Two fermions and an impurity in a one-dimensional trap

Two identical fermions A of mass 2 and an atom B of mass 1 move on a continuous line, each in a harmonic trap with ħ = ω = 1. Pairs repel by gδ(x − x′), with g(AB) = 2. E is the second level of even parity of the internal motion, without the centre of mass's ½.

Bounds are rounded outwards (lower ones down, upper ones up). Gaps come from the printed numbers.

In mass-scaled coordinates this is a plane oscillator, where a pair of reduced mass μ makes a δ line of strength γ = g√μ: 2√(2/3) = 1.6330 for AB. Each ordering fills a wedge of angle φ, with cos²φ = 1 × (2/3)/2² = 1/6 (65.905°) for AAB and cos²φ = (2/3) × (2/3)/1² = 4/9 (48.190°) for ABA. Free levels are 3, 5, 5, 7, 7, 7, 9, 9, …, and hard cores on all three pairs give 3 + 180°/65.905° in AAB, so 5 ≤ E ≤ 5.732.

In the free states with (3, 1) and (1, 3) quanta along and across AA, √π V = 2 × 1.6330 × [[0.3453, −0.0791], [−0.0791, 0.5768]] ≈ [[1.128, −0.258], [−0.258, 1.884]], with eigenvalues 1.048 and 1.964, so first order estimates 5 + 1.048/√π = 5.591.

Weinstein weakens each line by letting it act on only n Hermite modes. With G their free resolvent, each negative eigenvalue of 1/γ + G(ε) is a level lifted above ε. One mode for each line lifts this level by less than 0.01.

Rayleigh–Ritz with polynomials in each wedge's polar coordinates gives upper bounds. Gaps are relative to the shift from 5, about 0.361.
n | trial functions | lower | upper | gap | time
1 | hard cores | 5.00 | 5.74 | 205% | 20 ms
2 | hard cores | 5.11 | 5.74 | 175% | 30 ms
4 | 36 | 5.36089 | 5.36152 | 0.17% | 30 ms
8 | 78 | 5.3609663 | 5.3609694 | 0.00086% | 40 ms
16 | 170 | 5.36096907 | 5.36096928 | 5.8×10⁻⁵% | 70 ms
So 5.36096907 ≤ E ≤ 5.36096928.

The same methods enclose the other low levels of this symmetry.
level | free | bounds (lower at n = 8) | all cores hard
lowest | 3 | [3.401524, 3.401526] | 1 + 180°/65.905° ≈ 3.731 in AAB
third | 5 | [5.768034, 5.768035] | 1 + 360°/65.905° ≈ 6.462 in AAB
fourth | 7 | [7.307214, 7.307216] | 5 + 180°/65.905° ≈ 7.731 in AAB
fifth | 7 | [7.331742, 7.331751] | 3 + 360°/65.905° ≈ 8.462 in AAB
sixth | 7 | [7.751482, 7.751483] | 1 + 360°/48.190° ≈ 8.470 in ABA

Scaling all couplings:
g(AB) | lower at n = 16 | upper
0.2 | 5.0562724 | 5.0562725
1 | 5.2290359 | 5.2290360
4 | 5.4942782 | 5.4942790
20 | 5.6724963 | 5.6724987